Rotating before bounding: six Majorana fermions with seven couplings

The γᵢ are Hermitian, with γᵢγⱼ + γⱼγᵢ = 2δᵢⱼ, and act on 8 states, of both fermion parities. A string is a Hermitian product such as iγ₁γ₂, and squares to 1. Enclose the lowest eigenvalue E₀ of
  (a) H = −2iγ₁γ₄ + γ₁γ₂γ₄γ₆ − γ₁γ₃γ₄γ₅ + γ₁γ₃γ₄γ₆ + 3γ₂γ₃γ₄γ₅ − 4γ₂γ₃γ₄γ₆ + 3γ₂γ₄γ₅γ₆
  (b) H = −2iγ₁γ₄ − γ₁γ₂γ₄γ₆ + 2γ₁γ₃γ₄γ₅ + 2γ₁γ₃γ₄γ₆ − γ₂γ₃γ₄γ₅ + 3γ₂γ₃γ₄γ₆ + 3γ₂γ₄γ₅γ₆

Bounds, including intermediate ones, are rounded outwards (lower ones down, upper ones up). Percentages come from the rounded numbers as printed.

(a) A sum Σ aP of mutually anticommuting strings squares to Σ a², so it is at least −√(Σ a²). Splitting the terms into such groups,
  −2iγ₁γ₄ + 3γ₂γ₃γ₄γ₅ − 4γ₂γ₃γ₄γ₆ + 3γ₂γ₄γ₅γ₆ ≥ −√(4 + 9 + 16 + 9) = −√38
  γ₁γ₂γ₄γ₆ + γ₁γ₃γ₄γ₆ ≥ −√(1 + 1) = −√2
  −γ₁γ₃γ₄γ₅ ≥ −1
and E₀ ≥ −1 − √2 − √38 ≥ −8.5787.

A unitary U = exp(iθG/2) keeps the spectrum but changes this bound, so G and θ can be chosen to improve it. A string P that anticommutes with G becomes U†PU = cP + i·sPG, where c = cos θ and s = sin θ. G = iγ₁γ₂ with c = 0.96, s = 0.28 sends
  −2iγ₁γ₄ → −(48i/25)γ₁γ₄ + (14i/25)γ₂γ₄, −γ₁γ₃γ₄γ₅ → −0.96γ₁γ₃γ₄γ₅ + 0.28γ₂γ₃γ₄γ₅, γ₁γ₃γ₄γ₆ → 0.96γ₁γ₃γ₄γ₆ − 0.28γ₂γ₃γ₄γ₆, 3γ₂γ₃γ₄γ₅ → 2.88γ₂γ₃γ₄γ₅ + 0.84γ₁γ₃γ₄γ₅, −4γ₂γ₃γ₄γ₆ → −3.84γ₂γ₃γ₄γ₆ − 1.12γ₁γ₃γ₄γ₆, 3γ₂γ₄γ₅γ₆ → 2.88γ₂γ₄γ₅γ₆ + 0.84γ₁γ₄γ₅γ₆
and gives H′ = −(48i/25)γ₁γ₄ + (14i/25)γ₂γ₄ + γ₁γ₂γ₄γ₆ − 0.12γ₁γ₃γ₄γ₅ + 3.16γ₂γ₃γ₄γ₅ − 0.16γ₁γ₃γ₄γ₆ − 4.12γ₂γ₃γ₄γ₆ + 2.88γ₂γ₄γ₅γ₆ + 0.84γ₁γ₄γ₅γ₆.

Grouping again,
  −(48i/25)γ₁γ₄ + 3.16γ₂γ₃γ₄γ₅ − 4.12γ₂γ₃γ₄γ₆ + 2.88γ₂γ₄γ₅γ₆ ≥ −6.241
  (14i/25)γ₂γ₄ − 0.12γ₁γ₃γ₄γ₅ ≥ −0.573
  γ₁γ₂γ₄γ₆ − 0.16γ₁γ₃γ₄γ₆ + 0.84γ₁γ₄γ₅γ₆ ≥ −1.316
so E₀ ≥ −8.13.

For an upper bound, use the original H and start from the state with iγ₁γ₄ = iγ₃γ₅ = 1, iγ₂γ₆ = −1. Apply U in turn for
  G = iγ₁γ₃, c₁ = 3/5, s₁ = 4/5
  G = iγ₁γ₅, c₂ = 21/29, s₂ = 20/29
  G = γ₁γ₂γ₃γ₅, c₃ = 4/5, s₃ = 3/5
  G = γ₁γ₂γ₃γ₆, c₄ = 24/25, s₄ = 7/25
Only products of the fixed strings have nonzero means in the starting state, so ⟨iγ₁γ₄⟩ = c₁c₂c₃c₄ + s₁s₄ = 10108/18125, ⟨γ₁γ₂γ₄γ₆⟩ = −c₁c₂c₄ − s₁c₃s₄ = −10808/18125, ⟨γ₁γ₃γ₄γ₅⟩ = c₃ = 4/5, ⟨γ₁γ₃γ₄γ₆⟩ = −s₃s₄ = −21/125, ⟨γ₂γ₃γ₄γ₅⟩ = −c₁c₂s₃ = −189/725, ⟨γ₂γ₃γ₄γ₆⟩ = s₁c₄ − c₁c₂c₃s₄ = 12156/18125, ⟨γ₂γ₄γ₅γ₆⟩ = −c₁s₂ = −12/29. This gives ⟨H⟩ = −2·(10108/18125) − 10808/18125 − 4/5 − 21/125 + 3·(−189/725) − 4·(12156/18125) + 3·(−12/29) ≤ −7.3858.

Hence −8.13 ≤ E₀ ≤ −7.3858, a gap of 10% of the trial energy's depth below the spectrum's mean (at 0). Numerically (uncertified) E₀ ≈ −7.6095, so the lower bound has 70% of the slack.

(b) Grouping the terms,
  −2iγ₁γ₄ − γ₂γ₃γ₄γ₅ + 3γ₂γ₃γ₄γ₆ + 3γ₂γ₄γ₅γ₆ ≥ −√(4 + 1 + 9 + 9) = −√23
  2γ₁γ₃γ₄γ₅ + 2γ₁γ₃γ₄γ₆ ≥ −√(4 + 4) = −2√2
  −γ₁γ₂γ₄γ₆ ≥ −1
and E₀ ≥ −1 − 2√2 − √23 ≥ −8.6243.

G = iγ₁γ₅ with c = 0.96, s = 0.28 sends
  −2iγ₁γ₄ → −(48i/25)γ₁γ₄ − (14i/25)γ₄γ₅, −γ₁γ₂γ₄γ₆ → −0.96γ₁γ₂γ₄γ₆ + 0.28γ₂γ₄γ₅γ₆, 2γ₁γ₃γ₄γ₆ → 1.92γ₁γ₃γ₄γ₆ − 0.56γ₃γ₄γ₅γ₆, −γ₂γ₃γ₄γ₅ → −0.96γ₂γ₃γ₄γ₅ + 0.28γ₁γ₂γ₃γ₄, 3γ₂γ₄γ₅γ₆ → 2.88γ₂γ₄γ₅γ₆ + 0.84γ₁γ₂γ₄γ₆
and gives H′ = −(48i/25)γ₁γ₄ − (14i/25)γ₄γ₅ − 0.12γ₁γ₂γ₄γ₆ + 3.16γ₂γ₄γ₅γ₆ + 2γ₁γ₃γ₄γ₅ + 1.92γ₁γ₃γ₄γ₆ − 0.56γ₃γ₄γ₅γ₆ − 0.96γ₂γ₃γ₄γ₅ + 0.28γ₁γ₂γ₃γ₄ + 3γ₂γ₃γ₄γ₆.

Grouping again,
  −(48i/25)γ₁γ₄ − 0.96γ₂γ₃γ₄γ₅ + 3γ₂γ₃γ₄γ₆ + 3.16γ₂γ₄γ₅γ₆ − 0.56γ₃γ₄γ₅γ₆ ≥ −4.89
  0.28γ₁γ₂γ₃γ₄ + 2γ₁γ₃γ₄γ₅ + 1.92γ₁γ₃γ₄γ₆ ≥ −2.787
  −(14i/25)γ₄γ₅ − 0.12γ₁γ₂γ₄γ₆ ≥ −0.573
so E₀ ≥ −8.25.

For an upper bound, use the original H and start from the uniform mixture with iγ₁γ₄ = 1, iγ₃γ₆ = −1. Apply U in turn for
  G = γ₁γ₂γ₅γ₆, c₁ = 3/5, s₁ = −4/5
  G = iγ₅γ₆, c₂ = 21/29, s₂ = −20/29
  G = γ₁γ₂γ₃γ₆, c₃ = 4/5, s₃ = 3/5
  G = γ₁γ₂γ₃γ₅, c₄ = 15/17, s₄ = −8/17
Then ⟨iγ₁γ₄⟩ = c₁c₃c₄ = 36/85, ⟨γ₁γ₂γ₄γ₆⟩ = 0, ⟨γ₁γ₃γ₄γ₅⟩ = s₂c₄ + c₂s₃s₄ = −2004/2465, ⟨γ₁γ₃γ₄γ₆⟩ = −c₂c₃ = −84/145, ⟨γ₂γ₃γ₄γ₅⟩ = −c₁c₃s₄ = 96/425, ⟨γ₂γ₃γ₄γ₆⟩ = −c₁s₃ = −9/25, ⟨γ₂γ₄γ₅γ₆⟩ = s₁ = −4/5. This gives ⟨H⟩ = −2·(36/85) + 2·(−2004/2465) + 2·(−84/145) − 96/425 + 3·(−9/25) + 3·(−4/5) ≤ −7.3375.

Hence −8.25 ≤ E₀ ≤ −7.3375, a gap of 12% of the trial energy's depth below the spectrum's mean (at 0). Numerically E₀ ≈ −7.9383, so the upper bound has 66% of the slack.